Two strictly correlated electrons in a nanocrystal of 9 cubes

In continuous space, the density ρ is constant on unit cubes, listed with their lowest corners: A (0,2,0) 0.1, B (0,0,1) 0.15, C (0,1,1) 0.25, D (1,1,1) 0.15, E (0,2,1) 0.15, F (1,2,1) 0.15, G (1,3,1) 0.1, H (0,1,2) 0.7, J (0,2,2) 0.25. Pairs at distance d repel with w = 1/d. V is the least mean repulsion of any plan, a joint distribution of the 2 positions with density ρ.

Bounds on V are rounded outwards (lower ones down, upper ones up). Gaps come from the printed numbers.

With ∫rρ = (1.4, 3.7, 3.85) and ∫r²ρ = 17.70, the mean d² of a pair is at most 2(17.70 − 30.47/2) = 4.93, which would need a fixed centre of mass. As w is falling and convex in d², V ≥ 0.450.

A plan on cell centres becomes a continuous one, with the same distances, when all particles slide together across their cells. This one gives V ≤ 0.621:
probability | cells | d² | repulsion, rounded
0.1 | AH | 5 | 0.447
0.1 | BH | 2 | 0.707
0.05 | BJ | 5 | 0.447
0.05 | CG | 5 | 0.447
0.2 | CJ | 2 | 0.707
0.15 | DH | 2 | 0.707
0.15 | EH | 2 | 0.707
0.15 | FH | 3 | 0.577
0.05 | GH | 6 | 0.408

For a lower bound, take any plan and round each coordinate up or down at random, independently and without bias, to a mesh of spacing h. That adds a variance of h²/6 on average, so if w″ ≤ κ the repulsion rises by at most κh²/6 for each pair and axis, or κh²/2 in all. Lowering 1/d to (3c² − d²)/(2c³) for d < c makes κ = 2/c³. Whatever the plan, each cell's weight goes equally to its corners, giving node occupations m. So for any potential u on the nodes, the rounded plan costs at least the mesh bound, Σmu + min(repulsion − Σu), minimized over all their configurations. For h = 1 and c = 2.2, with an optimal u rounded:
y = 2, z = 0, x = 0, 1: m = 0.0125, 0.0125; u = 0.051, 0.068
y = 3, z = 0, x = 0, 1: m = 0.0125, 0.0125; u = 0.032, 0.051
y = 0, z = 1, x = 0, 1: m = 0.01875, 0.01875; u = 0.041, 0.08
y = 1, z = 1, x = 0, 1, 2: m = 0.05, 0.06875, 0.01875; u = 0.143, 0.163, 0.088
y = 2, z = 1, x = 0, 1, 2: m = 0.0625, 0.1, 0.0375; u = 0.182, 0.202, 0.108
y = 3, z = 1, x = 0, 1, 2: m = 0.03125, 0.0625, 0.03125; u = 0.107, 0.127, 0.07
y = 4, z = 1, x = 1, 2: m = 0.0125, 0.0125; u = 0.015, 0
y = 0, z = 2, x = 0, 1: m = 0.01875, 0.01875; u = 0.08, 0.097
y = 1, z = 2, x = 0, 1, 2: m = 0.1375, 0.15625, 0.01875; u = 0.211, 0.249, 0.127
y = 2, z = 2, x = 0, 1, 2: m = 0.16875, 0.20625, 0.0375; u = 0.268, 0.315, 0.174
y = 3, z = 2, x = 0, 1, 2: m = 0.05, 0.08125, 0.03125; u = 0.146, 0.184, 0.09
y = 4, z = 2, x = 1, 2: m = 0.0125, 0.0125; u = 0.032, 0.014
y = 1, z = 3, x = 0, 1: m = 0.0875, 0.0875; u = 0.154, 0.174
y = 2, z = 3, x = 0, 1: m = 0.11875, 0.11875; u = 0.193, 0.213
y = 3, z = 3, x = 0, 1: m = 0.03125, 0.03125; u = 0.107, 0.138
Rounded down, Σmu is 0.3746 and the minimum is 0.0518, with particles at (1, 2, 2) and (1, 2, 2).

Finer meshes, with upper bounds from sliding plans across cells of side h (the best of which stands for V in gap/V), give
h | nodes | c | mesh bound | κh²/2, rounded up | V ≥ | V ≤ | gap/V | time
1 | 36 | 2.2 | 0.426 | 0.094 | 0.332 | 0.621 | 57% | 0.02 s
1/2 | 159 | 2 | 0.473 | 0.032 | 0.441 | 0.528 | 17% | 0.05 s
1/3 | 424 | 1.9 | 0.485 | 0.017 | 0.468 | 0.512 | 8.7% | 0.3 s
1/4 | 885 | 1.9 | 0.4892 | 0.0092 | 0.4800 | 0.5064 | 5.2% | 1 s

Averages over the finest plan (uncertified):
one electron in | its partner's position | distance
A, around (0.5, 2.5, 0.5) | (0.7, 1.6, 2.5) | 2.3
B, around (0.5, 0.5, 1.5) | (0.7, 2.2, 2.2) | 2.0
C, around (0.5, 1.5, 1.5) | (0.8, 2.2, 2.6) | 1.9
D, around (1.5, 1.5, 1.5) | (0.2, 1.9, 2.5) | 1.9
E, around (0.5, 2.5, 1.5) | (0.7, 1.1, 2.5) | 1.9
F, around (1.5, 2.5, 1.5) | (0.2, 1.4, 2.4) | 2.0
G, around (1.5, 3.5, 1.5) | (0.5, 1.5, 2.1) | 2.4
H, around (0.5, 1.5, 2.5) | (0.9, 2.3, 1.3) | 2.0
J, around (0.5, 2.5, 2.5) | (0.7, 1.0, 1.6) | 1.9